Euler–Rayleigh sums for a confined well in five dimensions

(a) A particle in five dimensions is kept in r < 1, with ∂ψ/∂n = −ψ at r = 1. It has H = p² − λv, with ħ = 1 and v = 1/r + 1. Enclose the coupling λ₁ above which it has a negative level with angular momentum ℓ = 1. Also bound the next such coupling λ₂ with the same symmetry.
(b) As in (a), with v = 1/r + 2.
(c) As in (a), with v = 1/r + 3.

Bounds are rounded outwards (lower ones down, upper ones up). Gaps and percentages come from the rounded numbers as printed.

(a) Writing ψ = rYf(r), with Y a spherical harmonic, makes f a radial function in 7 dimensions, with ∇²f = f″ + 6f′/r and weight r⁶. The wall sets f′(1) = −2f(1). The regular solution of −∇²f = λvf is Σ(−λ)ᵏfₖ, with f₀ = 1, and each rⁿ in vfₖ puts rⁿ⁺²/((n + 2)(n + 7)) into fₖ₊₁. With cₖ = fₖ(1) + fₖ′(1)/2, Σ(−λ)ᵏcₖ is entire of order ½ and equals Π(1 − λ/λⱼ). Newton's identities give sₖ = Σλⱼ⁻ᵏ, and sₖ^(−1/k) < λ₁ < sₖ₋₁/sₖ.

Order 1:
  f₁ = r/6 + r²/14
  c₁ = 1/4 + 1/7 = 11/28
  s₁ = c₁ = 11/28
so λ₁ ≥ 2.54.

Order 2:
  f₂ = r²/84 + 5r³/504 + r⁴/504
  c₂ = 1/42 + 25/1008 + 1/168 = 55/1008
  s₂ = c₁s₁ − 2c₂ = 121/784 − 55/504 = 319/7056
so λ₁ ≥ 4.7 and λ₁ ≤ 8.69.

Order 3:
  f₃ = r³/2016 + 11r⁴/18144 + r⁵/4200 + r⁶/33264
  c₃ = 5/4032 + 11/6048 + 1/1200 + 1/8316 = 1483/369600
  s₃ = c₁s₂ − c₂s₁ + 3c₃ = 3509/197568 − 605/28224 + 1483/123200 = 151451/18110400
so λ₁ ≥ 4.926 and λ₁ ≤ 5.407.

So 4.926 ≤ λ₁ ≤ 5.407, a gap of 9.7% of λ₁ itself. Numerically (uncertified) λ₁ ≈ 4.9671. On the same scale the lower bounds 2.540, 4.700 and 4.926 miss it by 49%, 5.4% and 0.83%, and the upper bounds 8.690 and 5.407 by 75% and 8.9%.

Removing the first term from s₂, which works best, gives λ₂ ≥ (319/7056 − 1/5.407²)^(−1/2) ≥ 9.5, against about 18.2 (uncertified).

(b) Order 1:
  f₁ = r/6 + r²/7
  c₁ = 1/4 + 2/7 = 15/28
  s₁ = c₁ = 15/28
so λ₁ ≥ 1.86.

Order 2:
  f₂ = r²/84 + 5r³/252 + r⁴/126
  c₂ = 1/42 + 25/504 + 1/42 = 7/72
  s₂ = c₁s₁ − 2c₂ = 225/784 − 7/36 = 653/7056
so λ₁ ≥ 3.28 and λ₁ ≤ 5.79.

Order 3:
  f₃ = r³/2016 + 11r⁴/9072 + r⁵/1050 + r⁶/4158
  c₃ = 5/4032 + 11/3024 + 1/300 + 2/2079 = 1453/158400
  s₃ = c₁s₂ − c₂s₁ + 3c₃ = 3265/65856 − 5/96 + 1453/52800 = 113251/4527600
so λ₁ ≥ 3.419 and λ₁ ≤ 3.7.

So 3.419 ≤ λ₁ ≤ 3.700, a gap of 8.2% of λ₁ itself. Numerically (uncertified) λ₁ ≈ 3.4412. On the same scale the lower bounds 1.860, 3.280 and 3.419 miss it by 46%, 4.7% and 0.65%, and the upper bounds 5.790 and 3.700 by 68% and 7.5%.

Removing the first term from s₂, which works best, gives λ₂ ≥ (653/7056 − 1/3.7²)^(−1/2) ≥ 7.1, against about 13.6 (uncertified).

(c) Order 1:
  f₁ = r/6 + 3r²/14
  c₁ = 1/4 + 3/7 = 19/28
  s₁ = c₁ = 19/28
so λ₁ ≥ 1.47.

Order 2:
  f₂ = r²/84 + 5r³/168 + r⁴/56
  c₂ = 1/42 + 25/336 + 3/56 = 17/112
  s₂ = c₁s₁ − 2c₂ = 361/784 − 17/56 = 123/784
so λ₁ ≥ 2.52 and λ₁ ≤ 4.33.

Order 3:
  f₃ = r³/2016 + 11r⁴/6048 + 3r⁵/1400 + r⁶/1232
  c₃ = 5/4032 + 11/2016 + 3/400 + 1/308 = 307/17600
  s₃ = c₁s₂ − c₂s₁ + 3c₃ = 2337/21952 − 323/3136 + 921/17600 = 336803/6036800
so λ₁ ≥ 2.617 and λ₁ ≤ 2.813.

So 2.617 ≤ λ₁ ≤ 2.813, a gap of 7.4% of λ₁ itself. Numerically (uncertified) λ₁ ≈ 2.6316. On the same scale the lower bounds 1.470, 2.520 and 2.617 miss it by 44%, 4.2% and 0.55%, and the upper bounds 4.330 and 2.813 by 65% and 6.9%.

Removing the first term from s₂, which works best, gives λ₂ ≥ (123/784 − 1/2.813²)^(−1/2) ≥ 5.7, against about 10.9 (uncertified).